Frustrating spins 3/2 on a pair of edge-sharing tetrahedra

All 6 sites have spin s = 3/2. H = Σ J Sᵢ·Sⱼ over 11 bonds:
J = 3 on 1–5, 2–3, 3–4
J = 1 on 1–3, 2–5, 5–6
J = x on 1–2, 1–4, 1–6, 2–4, 2–6
As x rises from 0, bound the first point x* at which the ground state's total spin changes.

Bounds are rounded outwards (lower ones down, upper ones up), and the intercepts and slopes of the states' lines are rounded up. Percentages come from the printed bounds.

Write H = A + xB. For x ≤ 0, Lieb–Mattis applies to the sublattices {1,2,4,6} and {3,5}, of spins 4×3/2 = 6 and 2×3/2 = 3, so S = 3. Let E be the lowest energy with S = 3, and F that of the other 9 sectors. Certified diagonalization (<0.1 s) gives, at x = 0:
S | multiplets | energy ≥ | slope ⟨B⟩ ≤
0 | 34 | −30.315 | 0.740
1 | 90 | −31.275 | 3.242
2 | 120 | −32.506 | 6.500
3 | 120 | −33.810 | 10.200
4 | 96 | −28.360 | 9.950
5 | 64 | −21.090 | 10.039
6 | 35 | −12.032 | 10.211
The 3 sectors left out have energy ≥ −1.062.

Split B into solvable pieces, with S(…) summing spins:
  0.5 S(1,2,4)² ≥ 0.5×(1/2)×(3/2) = 0.375
  S₆·S(1,2) ≥ −(3/2)×(3 + 1) = −6
Subtract the squares' s(s+1) terms, 1.5×3.75 = 5.625. So B ≥ 0.375 − 6 − 5.625 = −11.25. By Weyl, F ≥ −32.506 − 11.25x while E's state at x = 0 gives E ≤ −33.809 + 10.2x, so x* ≥ 1.303/21.45 ≥ 0.0607.

E and F are concave, so they lie above their chords and below their states' lines ⟨A⟩ + x⟨B⟩. The spin holds while one of E's lines is under F's chords, and has changed once one of F's lines is under E's chords. A coarse scan first finds the spin changed at x = 0.5, so start there.
x = 0.5: E ≥ −28.943 with line −33.431 + 8.978x, and F ≥ −30.102 (S = 0) with line −30.115 + 0.029x.
  −33.809 + 10.2x minus F's chord is −1.303 at 0 and 1.393 at 0.5, so x* ≥ 0.5×1.303/2.696 ≥ 0.24.
  −30.115 + 0.029x minus E's chord is 3.695 at 0 and −1.1575 at 0.5, so x* ≤ 0.5×3.695/4.8525 ≤ 0.39.
x = 0.3: E ≥ −30.818 with line −33.722 + 9.686x, and F ≥ −30.663 (S = 2) with line −32.373 + 5.703x.
  [0, 0.3] is safe: at worst, at 0.3, −30.816 < −30.663.
  −33.722 + 9.686x minus F's chord is −0.1532 at 0.3 and 1.223 at 0.5, so x* ≥ 0.3 + 0.2×0.1532/1.3762 ≥ 0.322.
  −32.373 + 5.703x minus E's chord is 0.1559 at 0.3 and −0.5785 at 0.5, so x* ≤ 0.3 + 0.2×0.1559/0.7344 ≤ 0.343.
x = 0.35: E ≥ −30.3364 with line −33.6793 + 9.5517x, and F ≥ −30.3824 (S = 2) with line −32.3088 + 5.5045x.
  −33.6793 + 9.5517x minus F's chord is −0.15079 at 0.3 and 0.046195 at 0.35, so x* ≥ 0.3 + 0.05×0.15079/0.196985 ≥ 0.3382.
  −32.3088 + 5.5045x minus E's chord is 0.16055 at 0.3 and −0.045825 at 0.35, so x* ≤ 0.3 + 0.05×0.16055/0.206375 ≤ 0.3389.

So 0.3382 ≤ x* ≤ 0.3389. The width is 0.21% of the lower end, and Weyl's bound reached 18% of that end. To first order in x, S = 2 would cross at (−32.506 + 33.81)/(10.2 − 6.5) ≈ 0.352. Classical spins start to cant near 0.372. Further diagonalization finds a ground state with S = 2 at x = 0.34; S = 0 at x = 0.5 and 1; S = 1 at x = 1.5 and 2; S = 2 at x = 3 and 5; S = 3 at x = 10.